Anisotropic two-photon Rabi model: bounds on ⟨σz⟩

A doublet (σz = ±1, σ₊ = σ₋† = |↑⟩⟨↓|) couples to an untruncated oscillator a. In units of a's quantum,
H = a†a + 0.1σz + 0.6(a²σ₊ + a†²σ₋) + 0.1(a†²σ₊ + a²σ₋).
Enclose ⟨σz⟩ in the lowest of the states that H connects to |0,↓⟩ (no quanta).

Bounds are rounded outwards (lower ones down, upper ones up), and pivots are rounded down. Widths come from the printed numbers.

a²σ₊ annihilates |0,↓⟩, and a†²σ₊ and a†²σ₋ alternately generate |0,↓⟩, |2,↑⟩, |4,↓⟩, |6,↑⟩, |8,↓⟩, …. In this chain d(n) = ⟨n|H|n⟩ and β(n) = ⟨n−1|H|n⟩², counting sites from 0.
|4j,↓⟩: d(2j) = 4j − 0.1, β(2j) = 0.36(4j)(4j−1).
|4j+2,↑⟩: d(2j+1) = (4j+2) + 0.1 = 4j + 2.1, β(2j+1) = 0.01(4j+2)(4j+1).
Thus d = −0.1, 2.1, 3.9, 6.1, 7.9, 10.1, 11.9, 14.1, … and β = 0, 0.02, 4.32, 0.3, 20.16, 0.9, 47.52, 1.82, ….

The lowest state is a trial state for H + εσz, whose lowest level therefore obeys E(ε) ≤ E(0) + ε⟨σz⟩. So E(0) is needed from above, and E(±ε) from below. The state ψ = (200, −25, 13, −1) has Σψ² = 40795 and Σdψ² = −4000 + 1312.5 + 659.1 + 6.1 = −2022.3, and the links subtract 2(5000√0.02 + 325√4.32 + 13√0.3) ≥ 2779.4, so ⟨H⟩ ≤ (−2022.3 − 2779.4)/40795 ≤ −0.1177. Its own value of σz, (−40000 + 625 − 169 + 1)/40795 ≈ −0.969, is no bound.

For ε = 0.05, d(2j) = 4j − 0.15 and d(2j+1) = 4j + 2.15. For any weight q > 0, a link can lower the energy by at most qψ(n)² + (β/q)ψ(n−1)², by a completed square. So H ≥ diag R, with R(n) = d(n) − q(n) − β(n+1)/q(n+1) and q(0) = 0. The weights q(2j) = 0.9(4j) and q(2j+1) = 0.5(4j+2) give
R(2j) = 4j − 0.15 − 0.9(4j) − 0.02(4j+1) = 0.32j − 0.17,
R(2j+1) = 4j + 2.15 − 0.5(4j+2) − 0.4(4j+3) = 0.4j − 0.05.
Beyond site 3, R(n) ≥ R(4) = 0.47 ≥ x = −0.1666, so there the pivots of H − x, eliminated inwards by p(n) = d(n) − x − β(n+1)/p(n+1), are at least q(n). From q(4) = 7.2, rounding down:
p(3): 6.3166 − 20.16/7.2 → 3.5166
p(2): 4.0166 − 0.3/3.5166 → 3.9312
p(1): 2.3166 − 4.32/3.9312 → 1.2176
p(0): 0.0166 − 0.02/1.2176 → 0.0001
All are positive, so E(0.05) ≥ −0.1666.

For ε = −0.05, d(2j) = 4j − 0.05 and d(2j+1) = 4j + 2.05. The same q gives R(2j) = 0.32j − 0.07 and R(2j+1) = 0.4j − 0.15. Beyond site 3, R(n) ≥ R(4) = 0.57 ≥ x = −0.0698, and from q(4) = 7.2:
p(3): 6.1198 − 20.16/7.2 → 3.3198
p(2): 4.0198 − 0.3/3.3198 → 3.9294
p(1): 2.1198 − 4.32/3.9294 → 1.0203
p(0): 0.0198 − 0.02/1.0203 → 0.0001
So E(−0.05) ≥ −0.0698.

Hence ⟨σz⟩ ≥ (−0.1666 + 0.1177)/0.05 = −0.978 and ⟨σz⟩ ≤ (−0.1177 + 0.0698)/0.05 = −0.958. With more digits in the energies:
last site kept | ε | lower | upper | width/range of σz
1 | ±0.1 | −1.08 | −0.84 | 0.12
1 | ±0.01 | −2.02 | 0.10 | 1.1
1 | ±0.001 | −11.6 | 9.6 | 11
3 | ±0.1 | −0.975 | −0.960 | 0.0075
3 | ±0.01 | −0.986 | −0.950 | 0.018
3 | ±0.001 | −1.14 | −0.79 | 0.18
8 | ±0.1 | −0.974 | −0.962 | 0.0060
8 | ±0.01 | −0.9692 | −0.9680 | 6.0e-4
8 | ±0.001 | −0.96863 | −0.96851 | 6.0e-5

The curvature −E″(0) ≈ 0.11 adds about 0.11|ε| to the width at small ε, while errors in the energies are divided by |ε|. From the row with last site 8 and ε = ±0.001, −0.96863 ≤ ⟨σz⟩ ≤ −0.96851.